Building Bazley's bound for ¹Ag, ³B₃u and ³B₂u in two electrons on four charges 3/4 (60° rhombus, R = 2.5 bohr)

Two electrons move in the continuum around fixed point charges: X(1), X(2), X(3) and X(4) go round a rhombus of side R, whose angle at X(1) is 60°, where R = 2.5. In atomic units Ĥ = h₁ + h₂ + 1/r₁₂, with h = −∇²/2 − (3/4)/r_X(1) − (3/4)/r_X(2) − (3/4)/r_X(3) − (3/4)/r_X(4). Energies omit the Coulomb energy among the centres, 5·(9/16)/2.5 + (9/16)/4.33 ≈ 1.255. The point group is D2h, with X(1) at (2.17, 0, 0), X(2) at (0, 1.25, 0), X(3) at (−2.17, 0, 0) and X(4) at (0, −1.25, 0). In each of the sectors ¹Ag (totally symmetric), ³B₃u (transforming like x) and ³B₂u (transforming like y), the levels are E₀ ≤ E₁ ≤ …, with each multiplet counted once. Which configurations carry the lower bound on E₀?

Bounds are rounded outwards (lower ones down, upper ones up). Gaps and percentages come from the printed numbers.

The states of h below −0.238 are counted by the eigenvalues above 1 of its Birman–Schwinger kernel. Expanding that in 1540 Sturmians, with a bound on the rest, shows that eigenvalue number 29 is at most 0.963, so there are only 28: 7×ag + 5×b₃u + 5×b₂u + 4×b₁u + 2×b₁g + 2×b₂g + 2×b₃g + au. Gaussian orbitals |i⟩ approximate those, and b₁u + 3×ag + 2×b₃u + b₁g + b₂g + b₃g + b₂u more, marked °, allow for correlation. Bounds on their residuals prove h ≥ Σ eᵢ|i⟩⟨i| − 0.238(1 − P), where P projects on all 38. These are the main ones used below, with their radius about the centre of charge, their mean inverse distance from each kind of centre (which shows where they sit) and their e:

orbital | √⟨r²⟩ | ⟨1/r_X(1)⟩ | ⟨1/r_X(2)⟩ | e
1ag | 1.84 | 0.48 | 0.66 | −1.3013
1b₃u | 2.59 | 0.60 | 0.41 | −0.9620
1b₂u | 2.37 | 0.36 | 0.65 | −0.8900
1b₁u | 2.98 | 0.33 | 0.39 | −0.6957
2ag | 3.2 | 0.51 | 0.42 | −0.6836
3ag | 4.2 | 0.29 | 0.31 | −0.5388
1b₁g | 4.0 | 0.30 | 0.31 | −0.4937
2b₃u | 5.5 | 0.26 | 0.23 | −0.4274
2b₂u | 5.3 | 0.22 | 0.29 | −0.4262
3b₃u | 5.6 | 0.24 | 0.22 | −0.3089
3b₂u | 6.0 | 0.21 | 0.20 | −0.2974
6ag | 7.7 | 0.17 | 0.18 | −0.2953
5b₃u | 9.5 | 0.15 | 0.14 | −0.2470
8ag° | 5.0 | 0.39 | 0.45 | −0.1493
9ag° | 5.1 | 0.48 | 0.37 | −0.1070
7b₃u° | 5.5 | 0.41 | 0.33 | −0.0547

Without repulsion a configuration has its bare energy, the sum of its e. A state with an electron outside P is only known to lie above −1.3013 − 0.238 = −1.5393, a ceiling on every bound from these orbitals. Bazley's projection restores part of the repulsion: by Cauchy–Schwarz, 1/r₁₂ is at least the operator that is (Q r₁₂ Q)⁻¹ on a set Q of configurations and 0 elsewhere, so that replacement lowers every level. A bound is set either by an eigenvalue of the matrix inside Q or by something left outside. Q starts from the lowest configuration. Each later step adds the lowest one outside if that holds the bound down, and otherwise the one that gains most at that step. The first few give a certificate: with their bare energies D on a diagonal and a rounded matrix M ≥ Q r₁₂ Q, completing squares in D + M⁻¹ − x leaves as many negative ones as there are eigenvalues below x. That is done with the exact M⁻¹ and shown rounded, without terms under 0.0005, and rounding M and x can leave it a little below the table's row for the same configurations. The conclusions use each table's last row, and not these short certificates.

¹Ag has 10·11/2 (ag⊗ag) + 7·8/2 (b₃u⊗b₃u) + 6·7/2 (b₂u⊗b₂u) + 5·6/2 (b₁u⊗b₁u) + 3·4/2 (b₁g⊗b₁g) + 3·4/2 (b₂g⊗b₂g) + 3·4/2 (b₃g⊗b₃g) + 1·2/2 (au⊗au) = 138 configurations. From above, 256 correlated Gaussians give −2.1365, which leaves 0.4661 to recover from bare (1ag)².

added to Q | its bare energy | bound set by | E₀ ≥ | recovered
(1ag)² | −1.3013 − 1.3013 = −2.6026 | Q's matrix | −2.1837 | 89.9%
(1b₂u)² | −0.8900 − 0.8900 = −1.7800 | Q's matrix | −2.1778 | 91.1%
(1b₃u)² | −0.9620 − 0.9620 = −1.9240 | Q's matrix | −2.1721 | 92.4%
1ag 3ag | −1.3013 − 0.5388 = −1.8401 | Q's matrix | −2.1676 | 93.3%
1ag 2ag | −1.3013 − 0.6836 = −1.9849 | Q's matrix | −2.1640 | 94.1%
(1b₁u)² | −0.6957 − 0.6957 = −1.3914 | Q's matrix | −2.1624 | 94.4%
1ag 8ag° | −1.3013 − 0.1493 = −1.4506 | Q's matrix | −2.1608 | 94.8%
all 138 |  | Q's matrix | −2.1461 | 97.9%

For the first three, with x = −2.175:

rows of M | rows of M⁻¹, to four decimals | diagonal of D + M⁻¹ − x
2.40  −0.43  −0.48 | 0.4409  0.0630  0.0649 | 0.0133
−0.43  3.04  −0.03 | 0.0630  0.3380  0.0123 | 0.7330
−0.48  −0.03  3.29 | 0.0649  0.0123  0.3135 | 0.5645

The quadratic form is about 0.733(v₂ + 0.086v₁ + 0.017v₃)² + 0.564(v₃ + 0.113v₁)² + 0.0007v₁². Outside Q nothing is below 1ag 2ag at −1.9849, so E₀ ≥ −2.175, against the table's −2.1721.

³B₃u has 10·7 (ag⊗b₃u) + 6·3 (b₂u⊗b₁g) + 5·3 (b₁u⊗b₂g) + 3·1 (b₃g⊗au) = 106 configurations. From above, 256 correlated Gaussians give −1.9481, which leaves 0.3152 to recover from bare 1ag 1b₃u.

added to Q | its bare energy | bound set by | E₀ ≥ | recovered
1ag 1b₃u | −1.3013 − 0.9620 = −2.2633 | Q's matrix | −1.9703 | 93.0%
1b₃u 2ag | −0.9620 − 0.6836 = −1.6456 | Q's matrix | −1.9626 | 95.4%
1ag 2b₃u | −1.3013 − 0.4274 = −1.7287 | Q's matrix | −1.9607 | 96.0%
1ag 7b₃u° | −1.3013 − 0.0547 = −1.3560 | Q's matrix | −1.9596 | 96.4%
1ag 5b₃u | −1.3013 − 0.2470 = −1.5483 | Q's matrix | −1.9586 | 96.7%
1b₂u 1b₁g | −0.8900 − 0.4937 = −1.3837 | Q's matrix | −1.9577 | 97.0%
1b₃u 8ag° | −0.9620 − 0.1493 = −1.1113 | Q's matrix | −1.9570 | 97.2%
all 106 |  | Q's matrix | −1.9505 | 99.2%

For the first three, with x = −1.962:

rows of M | rows of M⁻¹, to four decimals | diagonal of D + M⁻¹ − x
3.42  −0.82  −0.49 | 0.3090  0.0545  0.0250 | 0.0077
−0.82  4.52  0.29 | 0.0545  0.2316  −0.0075 | 0.5480
−0.49  0.29  5.43 | 0.0250  −0.0075  0.1868 | 0.4201

The quadratic form is about 0.548(v₂ + 0.099v₁ − 0.014v₃)² + 0.420(v₃ + 0.061v₁)² + 0.0007v₁². Outside Q nothing is below 1ag 3b₃u at −1.6102, so E₀ ≥ −1.962, against the table's −1.9607.

³B₂u has 10·6 (ag⊗b₂u) + 7·3 (b₃u⊗b₁g) + 5·3 (b₁u⊗b₃g) + 3·1 (b₂g⊗au) = 99 configurations. From above, 256 correlated Gaussians give −1.8537, which leaves 0.3376 to recover from bare 1ag 1b₂u.

added to Q | its bare energy | bound set by | E₀ ≥ | recovered
1ag 1b₂u | −1.3013 − 0.8900 = −2.1913 | Q's matrix | −1.8780 | 92.8%
1b₂u 3ag | −0.8900 − 0.5388 = −1.4288 | Q's matrix | −1.8728 | 94.3%
1ag 2b₂u | −1.3013 − 0.4262 = −1.7275 | Q's matrix | −1.8708 | 94.9%
1b₃u 1b₁g | −0.9620 − 0.4937 = −1.4557 | Q's matrix | −1.8695 | 95.3%
1b₂u 9ag° | −0.8900 − 0.1070 = −0.9970 | Q's matrix | −1.8685 | 95.6%
1b₂u 6ag | −0.8900 − 0.2953 = −1.1853 | Q's matrix | −1.8671 | 96.0%
1b₂u 8ag° | −0.8900 − 0.1493 = −1.0393 | Q's matrix | −1.8661 | 96.3%
all 99 |  | Q's matrix | −1.8580 | 98.7%

For the first three, with x = −1.873:

rows of M | rows of M⁻¹, to four decimals | diagonal of D + M⁻¹ − x
3.20  −0.61  −0.53 | 0.3247  0.0386  0.0293 | 0.0064
−0.61  4.77  0.48 | 0.0386  0.2162  −0.0159 | 0.6604
−0.53  0.48  5.25 | 0.0293  −0.0159  0.1949 | 0.3404

The quadratic form is about 0.660(v₂ + 0.058v₁ − 0.024v₃)² + 0.340(v₃ + 0.089v₁)² + 0.0015v₁². Outside Q nothing is below 1ag 3b₂u at −1.5987, so E₀ ≥ −1.873, against the table's −1.8708.

Taking out of the full Q every configuration with an orbital of one symmetry lowers the bounds by:

orbitals | ¹Ag | ³B₃u | ³B₂u
ag | 0.4565 (to bare (1ag)²) | 0.3128 (to bare 1ag 1b₃u) | 0.3333 (to bare 1ag 1b₂u)
b₂u | 0.0075 | 0.0019 | 0.3333 (to bare 1ag 1b₂u)
b₃u | 0.0078 | 0.3128 (to bare 1ag 1b₃u) | 0.0023
b₁u | 0.0043 | 0.0010 | 0.0013
b₁g | 0.0003 | 0.0019 | 0.0023
b₃g | 0.0003 | under 0.0001 | 0.0013
b₂g | 0.0003 | 0.0010 | under 0.0001
au | under 0.0001 | under 0.0001 | under 0.0001

The full bounds took 26 s. In the vector that attains each (uncertified), the slack comes from the projected repulsion and from replacing h by e. Those two parts reach from the unrounded bound up to that vector's own true energy, and so need not add up to the gap to the Gaussians' upper bound. That gap is also given relative to the ionization energy (the ion's ground energy, from a separate trial function, less this level's upper bound: −1.301 + 2.136 = 0.835 for ¹Ag, −1.301 + 1.948 = 0.647 for ³B₃u, −1.301 + 1.853 = 0.552 for ³B₂u).

sector | leading weights | true − projected repulsion | ⟨h₁ + h₂⟩ − bare | gap
¹Ag | (1ag)² 0.935, 1ag 2ag 0.020, (1b₃u)² 0.017 | 0.4197 − 0.4080 = 0.0117 | 0.0009 | 0.0096 (1.1%)
³B₃u | 1ag 1b₃u 0.975, 1b₃u 2ag 0.013, 1ag 2b₃u 0.0063 | 0.2983 − 0.2963 = 0.0020 | 0.0007 | 0.0024 (0.37%)
³B₂u | 1ag 1b₂u 0.973, 1ag 2b₂u 0.012, 1b₂u 3ag 0.0058 | 0.3208 − 0.3165 = 0.0043 | 0.0009 | 0.0043 (0.78%)